A particle in a floor plan of 13 rectangles

· · A · · ·
B C D E F G
H I J K L M

The columns are 2, 1, 3, 3, 2 and 2 wide, and the rows, from the top, 2, 1 and 1 high. Bound the lowest eigenvalue λ of the continuum −∇² in the lettered region, with ψ = 0 on its walls. Where is the coarse lower bound's slack?

Bounds are rounded outwards (lower ones down, upper ones up). Gaps come from the printed bounds.

Enlarging the region lowers λ, so the enclosing 13×4 box gives λ ≥ π²(1/169 + 1/16) ≥ 0.6752. Rounding it into a disc of the same area 32 also lowers it (Faber–Krahn), so λ ≥ 2.4048²π/32 ≥ 0.5677. Along a wall-to-wall chord of length ℓ, the kinetic energy is at least π²/ℓ² per unit probability. Summed over the axis-parallel chords through a point, 1/ℓ² is 1/169 + 1/16 = 185/2704 in D and J; 1/16 + 1/9 = 25/144 in A; 1/169 + 1/4 = 173/676 in B, C, E, F, G, H, I, K, L and M. So λ ≥ 185π²/2704 ≥ 0.6752.

The inscribed 3×4 rectangle ADJ gives λ ≤ 25π²/144 ≤ 1.714. A better trial state mixes the normalized ground states of two rectangles, each extended by zero: u₁ on ADJ (3×4, level 1.714) and u₂ on BCDEFGHIJKLM (13×2, level 2.526). Where they overlap, (∫uᵢuⱼ, ∫∇uᵢ·∇uⱼ) is (0.321, 0.217) for u₁u₂. These are rounded to the safe side, and ψ = 10u₁ + 3u₂ has ∫ψ² ≥ 128.26 and ∫|∇ψ|² ≤ 207.154, so λ ≤ 1.616.

Hersch's method gives each shared edge its own number p, and adds p∫ψ² over that edge to the energy on one side and −p∫ψ² on the other, which changes nothing in total. Each rectangle then separates into intervals with these Robin coefficients at their ends (∞ at walls), and λ is at least the lowest rectangle's level. The table gives each interval's two coefficients and its ground state, with rounded constants and coordinates measured within the rectangle, and adds up the exact levels, each rounded down.

rectangle | x ends: ground state | y ends: ground state | level ≥
A | (∞, ∞): sin(πx/3) | (−0.31, ∞): sin(0.514(2−y)) | 1.096 + 0.264 = 1.360
B | (∞, −1.03): sinh(0.992x) | (−0.06, ∞): sin(1.53(1−y)) | −0.984 + 2.345 = 1.361
C | (1.03, −1.33): cosh(1.35x + 1.0) | (0.4, ∞): sin(1.79(1−y)) | −1.835 + 3.206 = 1.371
D | (1.33, 1.29): sin(0.714x + 0.49) | (0.63, 0.31): cos(0.923y − 0.60) | 0.510 + 0.851 = 1.361
E | (−1.29, 0.44): cosh(1.29(3−x) + 0.36) | (0.3, ∞): sin(1.74(1−y)) | −1.666 + 3.032 = 1.366
F | (−0.44, 1.38): sinh(0.292(2−x) + 0.21) | (−0.46, ∞): sin(1.21(1−y)) | −0.086 + 1.455 = 1.369
G | (−1.38, ∞): sinh(1.37(2−x)) | (0.42, ∞): sin(1.80(1−y)) | −1.873 + 3.240 = 1.367
H | (∞, −1.13): sinh(1.10x) | (∞, 0.06): sin(1.61y) | −1.217 + 2.585 = 1.368
I | (1.13, −0.66): sinh(0.489x + 0.46) | (∞, −0.4): sin(1.26y) | −0.239 + 1.598 = 1.359
J | (0.66, 0.69): cos(0.576x − 0.85) | (∞, −0.63): sin(1.02y) | 0.331 + 1.031 = 1.362
K | (−0.69, 1.39): sinh(0.682(3−x) + 0.54) | (∞, −0.3): sin(1.35y) | −0.466 + 1.829 = 1.363
L | (−1.39, 0.61): cosh(1.39(2−x) + 0.47) | (∞, 0.46): sin(1.82y) | −1.944 + 3.307 = 1.363
M | (−0.61, ∞): sinh(0.415(2−x)) | (∞, −0.42): sin(1.25y) | −0.173 + 1.551 = 1.378

Hence λ ≥ 1.359, set by I. Subdividing tightens this. Each row below uses the optimal p on its grid for the lower bound, and Rayleigh–Ritz with piecewise biquadratic functions for the upper one. Graded parts grow as 1:3:5:… from both ends.

parts per side | numbers p | functions | lower | upper | gap/upper | time
1 | 17 | 35 | 1.362 | 1.468 | 7.2% | 8 ms
2 equal | 86 | 173 | 1.380 | 1.457 | 5.3% | 20 ms
4 equal | 380 | 761 | 1.409 | 1.447 | 2.6% | 40 ms
8 equal | 1592 | 3185 | 1.426 | 1.444 | 1.2% | 0.1 s
8 graded | 1592 | 3185 | 1.4339 | 1.4419 | 0.55% | 0.1 s
16 graded | 6512 | 13025 | 1.4391 | 1.4415 | 0.17% | 0.6 s

The certificate's 1.359 closes 89% of the gap between the chords' 0.6752 and the upper bound 1.4415.

With undivided rectangles, the best p makes all 13 levels equal, and their Lagrange multipliers act as probabilities. On the best trial state the 13 inequalities have a total slack of 1.4415 − 1.362 ≈ 0.080. The shares, uncertified, are:

rectangle | multiplier | trial probability | slack
D | 45.4% | 45.7% | 75.6%
A | 34.6% | 35.3% | 11.2%
J | 13.1% | 13.9% | 2.8%
E | 2.0% | 1.5% | 4.9%
C | 1.7% | 1.3% | 4.5%
K | 1.6% | 1.1% | 0.6%
I | 1.2% | 0.9% | 0.3%
the other six together | 0.4% | 0.3% | 0.1%